Anticommutation bounds for the Kitaev model in a field on a 16-site fragment of the honeycomb lattice

With Pauli matrices X, Y, Z on 16 sites, H is the sum of
XᵢXⱼ on i–j = 1–2, 3–6, 4–7, 9–10, 11–14, 15–16
YᵢYⱼ on i–j = 2–3, 6–9, 7–8, 10–13, 11–12, 14–15
3ZᵢZⱼ on i–j = 3–4, 5–6, 7–10, 8–11, 13–14
−2Zᵢ on every site
Bound its lowest eigenvalue E₀.

Bounds, including those on the stars' eigenvalues, are rounded outwards (lower ones down, upper ones up). Percentages come from the printed bounds.

The 33 terms alone give E₀ ≥ −12×1 − 5×3 − 16×2 = −59. If strings P anticommute in pairs, (Σ cP)² = Σ c². Split H into such groups, and add up their minima:
  X₁X₂ + Y₂Y₃ − 2Z₂ ≥ −√6
  X₃X₆ + Y₆Y₉ + 3Z₅Z₆ ≥ −√11
  X₄X₇ + 3Z₃Z₄ ≥ −√10
  X₉X₁₀ + Y₁₀Y₁₃ + 3Z₇Z₁₀ ≥ −√11
  X₁₁X₁₄ + Y₁₁Y₁₂ + 3Z₈Z₁₁ ≥ −√11
  X₁₅X₁₆ − 2Z₁₆ ≥ −√5
  Y₇Y₈ − 2Z₈ ≥ −√5
  Y₁₄Y₁₅ + 3Z₁₃Z₁₄ ≥ −√10
  the 13 terms left, one by one, ≥ −26
So E₀ ≥ −√6 − 3×√11 − 2×√10 − 2×√5 − 13×2 ≥ −49.197.

Halving some terms between two groups does better:
  0.5X₁X₂ + 0.5Y₂Y₃ − 2Z₂ ≥ −√4.5
  0.5X₁X₂ − 2Z₁ ≥ −√4.25
  0.5X₃X₆ + 0.5Y₂Y₃ + 3Z₃Z₄ ≥ −√9.5
  0.5X₃X₆ + 0.5Y₆Y₉ + 3Z₅Z₆ ≥ −√9.5
  0.5X₄X₇ + 0.5Y₇Y₈ + 3Z₇Z₁₀ ≥ −√9.5
  0.5X₄X₇ + 0.5Y₇Y₈ − 2Z₇ ≥ −√4.5
  0.5X₉X₁₀ + 0.5Y₆Y₉ − 2Z₉ ≥ −√4.5
  0.5X₉X₁₀ + 0.5Y₁₀Y₁₃ − 2Z₁₀ ≥ −√4.5
  0.5X₁₁X₁₄ + 0.5Y₁₁Y₁₂ + 3Z₈Z₁₁ ≥ −√9.5
  0.5X₁₁X₁₄ + 0.5Y₁₄Y₁₅ + 3Z₁₃Z₁₄ ≥ −√9.5
  0.5X₁₅X₁₆ + 0.5Y₁₄Y₁₅ − 2Z₁₅ ≥ −√4.5
  0.5X₁₅X₁₆ − 2Z₁₆ ≥ −√4.25
  0.5Y₁₀Y₁₃ − 2Z₁₃ ≥ −√4.25
  0.5Y₁₁Y₁₂ − 2Z₁₂ ≥ −√4.25
  the 7 terms left, one by one, ≥ −14
So E₀ ≥ −5×√4.5 − 4×√4.25 − 5×√9.5 − 7×2 ≥ −48.264.

Or split H into stars, each with the field on a site and half of each of its bonds. Their lowest eigenvalues are at least −2.062 for {1,12,16}, −2.122 for {2,9,15}, −3.571 for {3,6,7,10,11,14}, −3.536 for {4,8,13} and −3.5 for {5}, so E₀ ≥ −48.086.

From above, take a stabilizer state with Z₁ = Z₂ = Z₃ = Z₆ = Z₇ = Z₈ = Z₉ = Z₁₂ = Z₁₄ = Z₁₅ = Z₁₆ = +1 and Z₃Z₄ = Z₅Z₆ = Z₇Z₁₀ = Z₈Z₁₁ = Z₁₃Z₁₄ = −1. Then Z₄ = Z₃Z₄·Z₃ = −1 (frustrated), Z₅ = Z₅Z₆·Z₆ = −1 (frustrated), Z₁₀ = Z₇Z₁₀·Z₇ = −1 (frustrated), Z₁₁ = Z₈Z₁₁·Z₈ = −1 (frustrated) and Z₁₃ = Z₁₃Z₁₄·Z₁₄ = −1 (frustrated). The other 12 terms average 0, as each anticommutes with one of these (X₁X₂ with Z₁, X₃X₆ with Z₃, X₄X₇ with Z₇, X₉X₁₀ with Z₉, X₁₁X₁₄ with Z₁₄, X₁₅X₁₆ with Z₁₅, Y₂Y₃ with Z₂, Y₆Y₉ with Z₆, …). So E₀ ≤ −5×3 − 11×2 + 5×2 = −27.

A Lanczos vector on 65,536 states certifies E₀ ≤ −28.71304. Relative to that upper bound, the groups are 68% off, the stars 67% and the stabilizer state 6.0%. A moment bound minimizes ⟨H⟩ requiring only ⟨O†O⟩ ≥ 0, for O in the span of 1 and:
  the 48 single Paulis (204 moments after symmetry): E₀ ≥ −36.382, 27% off
  the 33 terms, knowing only which anticommute (Lovász): E₀ ≥ −47.987, 67% off
  the terms, with their true products (498 moments): E₀ ≥ −29.768, 3.7% off
  + all strings on a site or bond (2032 moments, 2 s): E₀ ≥ −28.967, 0.88% off
  + products of touching terms (2654 moments, 5 s): E₀ ≥ −28.800, 0.30% off

Uncertified means of each type of term:
term | Lovász | last relaxation | a ground state
XX | −0.172 | −0.295 | −0.288
YY | −0.152 | −0.299 | −0.266
ZZ | −0.982 | −0.812 | −0.845
Z | 0.979 | 0.408 | 0.397